Contact forces on a line: energy bounds for ABC with masses 1 : 1 : 3

Particles on a continuous line, at zero total momentum, have H = Σpᵢ²/2mᵢ − Σgᵢⱼ δ(xᵢ − xⱼ), with ħ = 1, masses m_A = 1, m_B = 1 and m_C = 3, and couplings g_AC = 3, g_BC = 0 and g_AB = 1, 2 or 5. Bound the bottom E of the spectrum of ABC, and test its stability.

Bounds given as decimals are rounded outwards (lower ones down, upper ones up), and decimal values of ε down. Percentages come from the printed numbers.

Pairs. If the kinetic energy is shared out as Σaᵢⱼpᵢⱼ², with pᵢⱼ conjugate to xᵢ − xⱼ, each attractive pair contributes at least −g²/4a. With μ the reduced mass, the naive a = 1/(4μ) drops the pairs' overall motion, and Hall and Post's a = (mᵢ + mⱼ)/(2μΣm) does not. Their optimized version also mixes spectators' momenta into each pᵢⱼ (particles are numbered alphabetically). Percentages are gaps to the best upper bound, relative to its size.
For g_AB = 1, the attractive pairs AB and AC get a = (1/2, 1/3) and E ≥ −1/2 − 27/4 = −29/4 (95%), or a = (2/5, 8/15) and E ≥ −5/8 − 135/32 = −155/32 (30%). With p₁₂ = (p₁ − p₂)/2 + (31/72)p₃ and p₁₃ = (p₁ − p₃)/2 − (2/11)p₂, the shares can be a = (0.68867, 0.66334), rounded down, and E ≥ −3.755 (1.1%).
For g_AB = 2, the attractive pairs AB and AC get a = (1/2, 1/3) and E ≥ −2 − 27/4 = −35/4 (90%), or a = (2/5, 8/15) and E ≥ −5/2 − 135/32 = −215/32 (46%). With p₁₂ = (p₁ − p₂)/2 + (243/734)p₃ and p₁₃ = (p₁ − p₃)/2 − (15/218)p₂, the shares can be a = (0.7913, 0.6440), rounded down, and E ≥ −4.758 (3.1%).
For g_AB = 5, the attractive pairs AB and AC get a = (1/2, 1/3) and E ≥ −25/2 − 27/4 = −77/4 (88%), or a = (2/5, 8/15) and E ≥ −125/8 − 135/32 = −635/32 (93%). With p₁₂ = (p₁ − p₂)/2 + (33/199)p₃ and p₁₃ = (p₁ − p₃)/2 + (33/199)p₂, the shares can be a = (0.9366, 0.5614), rounded down, and E ≥ −10.69 (4.2%).

Orderings. Cut space into the orderings of the particles, and split each contact's g into shares y and y′ for the two orderings that meet there. In one ordering, give the particles numbers u that step up by y from left to right. Completing the squares |∂ᵢΨ + 2mᵢuᵢΨ|², with Σmu shifted to 0, absorbs those shares and leaves the energy ε = −2[Σmu² − (Σmu)²/Σm], so E ≥ min ε. One choice is y = g/2. Another is Barta's, 2mᵢuᵢ = −∂ᵢ ln ψ for ψ = exp(−Σκᵢⱼ|xᵢ − xⱼ|) with κ = μg, and then ε is ψ's local energy. Mirror images are counted together.
For g_AB = 1, κ = 1/2 (AB), 9/4 (AC) and 0 (BC).
ordering | ε for y = g/2 | 2mu from ψ | its ε
ABC | −2/5 | −11/4, 1/2, 9/4 | −19/4
ACB | −18/5 | −11/4, 9/4, 1/2 | −19/4
BAC | −38/5 | −1/2, −7/4, 9/4 | −5/2
Halving is limited by BAC, where u = (0, 1/2, 2) and E ≥ −2[49/4 − (13/2)²/5] = −38/5 (105%). Barta's choice is limited by ABC, and gives E ≥ −19/4 (28%).
For g_AB = 2, κ = 1 (AB), 9/4 (AC) and 0 (BC).
ordering | ε for y = g/2 | 2mu from ψ | its ε
ABC | −8/5 | −13/4, 1, 9/4 | −53/8
ACB | −18/5 | −13/4, 9/4, 1 | −53/8
BAC | −53/5 | −1, −5/4, 9/4 | −17/8
Halving is limited by BAC, where u = (0, 1, 5/2) and E ≥ −2[79/4 − (17/2)²/5] = −53/5 (130%). Barta's choice is limited by ABC, and gives E ≥ −53/8 (44%).
For g_AB = 5, κ = 5/2 (AB), 9/4 (AC) and 0 (BC).
ordering | ε for y = g/2 | 2mu from ψ | its ε
ABC | −10 | −19/4, 5/2, 9/4 | −61/4
ACB | −18/5 | −19/4, 9/4, 5/2 | −61/4
BAC | −122/5 | −5/2, 1/4, 9/4 | −4
Halving is limited by BAC, where u = (0, 5/2, 4) and E ≥ −2[217/4 − (29/2)²/5] = −122/5 (138%). Barta's choice is limited by ABC, and gives E ≥ −61/4 (49%).

Best shares. Maximizing min ε, with y + y′ ≥ g at each contact, is a convex problem, whose solution is rounded here. The last column compares its multipliers with the orderings' probabilities in the best one-term trial state, each rounded so that they add up to 1. For g_AB = 1:
ordering | y | ε | probability
ABC | 1.522, 0.013 | −3.755 | 0.147 / 0.116
ACB | 1.535, −0.013 | −3.755 | 0.462 / 0.442
BAC | −0.522, 1.465 | −3.752 | 0.391 / 0.442
So E ≥ −3.755, and with six decimals in y, E ≥ −3.754 (1.1%, 0.05 s).
For g_AB = 2:
ordering | y | ε | probability
ABC | 1.85, −0.19 | −4.720 | 0.231 / 0.186
ACB | 1.67, 0.19 | −4.774 | 0.424 / 0.386
BAC | 0.15, 1.33 | −4.761 | 0.345 / 0.428
So E ≥ −4.774, and with six decimals in y, E ≥ −4.757 (3.1%, 0.02 s).
For g_AB = 5:
ordering | y | ε | probability
ABC | 3, −0.67 | −10.66 | 0.333 / 0.294
ACB | 2.33, 0.67 | −10.66 | 0.334 / 0.284
BAC | 2, 0.67 | −10.70 | 0.333 / 0.422
So E ≥ −10.70, and with six decimals in y, E ≥ −10.67 (4.0%, 0.01 s).

Upper bounds. The state exp(−Σ c × gap between neighbours) is continuous if each rate c depends only on the two groups that the gap separates, and an ordering then has weight Π1/c, as does its mirror image.
For g_AB = 1, ψ has c = 11/4 (A|BC), 1/2 (B|AC) and 9/4 (C|AB), and the weighted mean of its ε gives E ≤ −29/8. Rates (2.6, 0.68, 2.6) give −3.694, and a sum of six such terms gives −3.714 (0.5 s).
For g_AB = 2, ψ has c = 13/4 (A|BC), 1 (B|AC) and 9/4 (C|AB), and the weighted mean of its ε gives E ≤ −35/8. Rates (3, 1.3, 2.7) give −4.551, and a sum of six such terms gives −4.615 (0.9 s).
For g_AB = 5, ψ has c = 19/4 (A|BC), 5/2 (B|AC) and 9/4 (C|AB), and the weighted mean of its ε gives E ≤ −77/8. Rates (4.3, 3, 2.9) give −10.08, and a sum of six such terms gives −10.26 (1.4 s).

Result. The same method bounds the fragments, whose energies are the break-up thresholds. For g_AB = 1, −3.754 ≤ E ≤ −3.714. The thresholds obey E(AC) ≥ −27/8, E(AB) ≥ −1/4 and E(BC) ≥ 0, so ABC is stable by at least 0.33. For g_AB = 2, −4.757 ≤ E ≤ −4.615. The thresholds obey E(AC) ≥ −27/8, E(AB) ≥ −1 and E(BC) ≥ 0, so ABC is stable by at least 1.2. For g_AB = 5, −10.67 ≤ E ≤ −10.26. The thresholds obey E(AB) ≥ −25/4, E(AC) ≥ −27/8 and E(BC) ≥ 0, so ABC is stable by at least 4.0.